A Jastrow factor for the transverse-field Ising model on an infinite decorated chain of four sites per cell

Each site has a spin ½ with Pauli matrices X, Y, Z, and a string is a product of these. H is the sum of h over all shifts of the site numbers by multiples of 4. Enclose the ground-state energy per cell, e₀, for
  (a) h = −Z₁Z₃ − Z₁Z₆ − Z₂Z₃ + Z₂Z₄ − 4X₁ − 5X₂ − 3X₃ − 3X₄
  (b) h = −Z₁Z₃ − Z₁Z₆ − Z₂Z₃ − Z₂Z₄ − 3X₁ − 3X₂ − 3X₃ − X₄
  (c) h = Z₁Z₃ + Z₁Z₆ − Z₂Z₃ − Z₂Z₄ − 3X₁ − X₂ − X₃ − 2X₄

Bounds are rounded outwards (lower ones down, upper ones up). Percentages come from the rounded numbers as printed.

(a) Call a bond broken if its ZZ term is positive, and let ψ be the product of a factor x for each broken bond. No off-diagonal element of H is positive, so the least value of Hψ/ψ is a lower bound (Barta). Flipping a spin multiplies ψ by x for each of its bonds that breaks, and by 1/x for each that heals. Divide the size of each ZZ coupling into shares for its first and second site. Then Hψ/ψ is a sum over sites of a field term, the coefficient of X times those factors, and a bond term, the shares of the broken bonds minus those of the others. Each site can be minimized separately. Take
bond | x | shares of its two sites
1–3 | 6/7 | 1/2, 1/2
1–6 | 7/8 | 1/2, 1/2
2–3 | 7/8 | 3/4, 1/4
2–4 | 7/8 | 3/4, 1/4
Each line names a site's bonds, up to shifts, and gives its field term plus its bond term for every pattern, in binary order with 1 for broken (00, 01, 10, 11 for two bonds):
  site 1 (1–3, 1–6), x = (6/7, 7/8), shares (1/2, 1/2): −3 − 1, −192/49, −49/12, −16/3 + 1; least −13/3
  site 2 (1–6, 2–3, 2–4), x = (7/8, 7/8, 7/8), shares (1/2, 3/4, 3/4): −1715/512 − 2, −35/8 − 1/2, −35/8 − 1/2, −40/7 + 1, −35/8 − 1, −40/7 + 1/2, −40/7 + 1/2, −2560/343 + 2; least −1874/343
  site 3 (1–3, 2–3), x = (6/7, 7/8), shares (1/2, 1/4): −9/4 − 3/4, −144/49 − 1/4, −49/16 + 1/4, −4 + 3/4; least −13/4
  site 4 (2–4), x = (7/8), shares (1/4): −21/8 − 1/4, −24/7 + 1/4; least −89/28
So e₀ ≥ −13/3 − 1874/343 − 13/4 − 89/28 ≥ −16.2255.

For an upper bound, take these blocks side by side (unnormalized, with Z = 1 on ↑), repeated every four sites:
  6|↑↑⟩ + 5|↑↓⟩ + 5|↓↑⟩ + 6|↓↓⟩ on sites 1 and 3, with ⟨X₁⟩ = ⟨X₃⟩ = 60/61, ⟨Z₁⟩ = ⟨Z₃⟩ = 0, ⟨Z₁Z₃⟩ = 11/61
  6|↑↑⟩ + 7|↑↓⟩ + 7|↓↑⟩ + 6|↓↓⟩ on sites 2 and 4, with ⟨X₂⟩ = ⟨X₄⟩ = 84/85, ⟨Z₂⟩ = 0, ⟨Z₂Z₄⟩ = −13/85
A term's mean is the product of its parts' means in the blocks. This gives ⟨h⟩ = −11/61 − 13/85 − 4·(60/61) − 5·(84/85) − 3·(60/61) − 3·(84/85) ≤ −15.1243.

Hence −16.2255 ≤ e₀ ≤ −15.1243, a gap of 7.3% of the trial energy's depth below the spectrum's mean (at 0). A ring of 12 sites gives −15.254 (uncertified).

(b) Take
bond | x | shares of its two sites
1–3 | 4/5 | 1/2, 1/2
1–6 | 6/7 | 1/2, 1/2
2–3 | 6/7 | 1/2, 1/2
2–4 | 4/5 | 3/4, 1/4
The site terms are
  sites 1 (1–3, 1–6) and 3 (1–3, 2–3), x = (4/5, 6/7), shares (1/2, 1/2): −72/35 − 1, −14/5, −45/14, −35/8 + 1; least −27/8
  site 2 (1–6, 2–3, 2–4), x = (6/7, 6/7, 4/5), shares (1/2, 1/2, 3/4): −432/245 − 7/4, −135/49 − 1/4, −12/5 − 3/4, −15/4 + 3/4, −12/5 − 3/4, −15/4 + 3/4, −49/15 + 1/4, −245/48 + 7/4; least −3443/980
  site 4 (2–4), x = (4/5), shares (1/4): −4/5 − 1/4, −5/4 + 1/4; least −21/20
So e₀ ≥ −27/8 − 3443/980 − 27/8 − 21/20 ≥ −11.3133.

For an upper bound, take these blocks side by side, repeated every four sites:
  6|↑↑⟩ + 5|↑↓⟩ + 5|↓↑⟩ + 6|↓↓⟩ on sites 1 and 3, with ⟨X₁⟩ = ⟨X₃⟩ = 60/61, ⟨Z₁⟩ = ⟨Z₃⟩ = 0, ⟨Z₁Z₃⟩ = 11/61
  4|↑↑⟩ + 3|↑↓⟩ + 3|↓↑⟩ + 4|↓↓⟩ on sites 2 and 4, with ⟨X₂⟩ = ⟨X₄⟩ = 24/25, ⟨Z₂⟩ = 0, ⟨Z₂Z₄⟩ = 7/25
This gives ⟨h⟩ = −11/61 − 7/25 − 3·(60/61) − 3·(24/25) − 3·(60/61) − 24/25 ≤ −10.2019.

Hence −11.3133 ≤ e₀ ≤ −10.2019, a gap of 11% of the trial energy's depth below the spectrum's mean (at 0). A ring of 12 sites gives −10.382.

(c) Take
bond | x | shares of its two sites
1–3 | 3/4 | 3/4, 1/4
1–6 | 4/5 | 3/4, 1/4
2–3 | 3/4 | 1/2, 1/2
2–4 | 2/3 | 1/4, 3/4
The site terms are
  site 1 (1–3, 1–6), x = (3/4, 4/5), shares (3/4, 3/4): −9/5 − 3/2, −45/16, −16/5, −5 + 3/2; least −7/2
  site 2 (1–6, 2–3, 2–4), x = (4/5, 3/4, 2/3), shares (1/4, 1/2, 1/4): −2/5 − 1, −9/10 − 1/2, −32/45, −8/5 + 1/2, −5/8 − 1/2, −45/32, −10/9 + 1/2, −5/2 + 1; least −3/2
  site 3 (1–3, 2–3), x = (3/4, 3/4), shares (1/4, 1/2): −9/16 − 3/4, −1 + 1/4, −1 − 1/4, −16/9 + 3/4; least −21/16
  site 4 (2–4), x = (2/3), shares (3/4): −4/3 − 3/4, −3 + 3/4; least −9/4
So e₀ ≥ −7/2 − 3/2 − 21/16 − 9/4 = −137/16 = −8.5625.

For an upper bound, start from the state with X₁ = X₂ = X₃ = X₄ = 1, repeated every four sites. With c = cos θ and s = sin θ, U = exp(iθG/2) has U†PU = cP + i·sPG if P anticommutes with G. Apply U, with all its repeats, in turn for
  G = Z₂Y₃, c₁ = 15/17, s₁ = 8/17
  G = Z₂Y₄, c₂ = 24/25, s₂ = 7/25
  G = Y₁Z₆, c₃ = 24/25, s₃ = −7/25
Only products of the fixed strings have nonzero means in the starting state, so ⟨Z₁Z₃⟩ = 0, ⟨Z₁Z₆⟩ = s₃ = −7/25, ⟨Z₂Z₃⟩ = s₁ = 8/17, ⟨Z₂Z₄⟩ = s₂ = 7/25, ⟨X₁⟩ = c₃ = 24/25, ⟨X₂⟩ = c₁c₂c₃ = 1728/2125, ⟨X₃⟩ = c₁ = 15/17, ⟨X₄⟩ = c₂ = 24/25. This gives ⟨h⟩ = −7/25 − 8/17 − 7/25 − 3·(24/25) − 1728/2125 − 15/17 − 2·(24/25) ≤ −7.5261.

Hence −8.5625 ≤ e₀ ≤ −7.5261, a gap of 14% of the trial energy's depth below the spectrum's mean (at 0). A ring of 12 sites gives −7.687.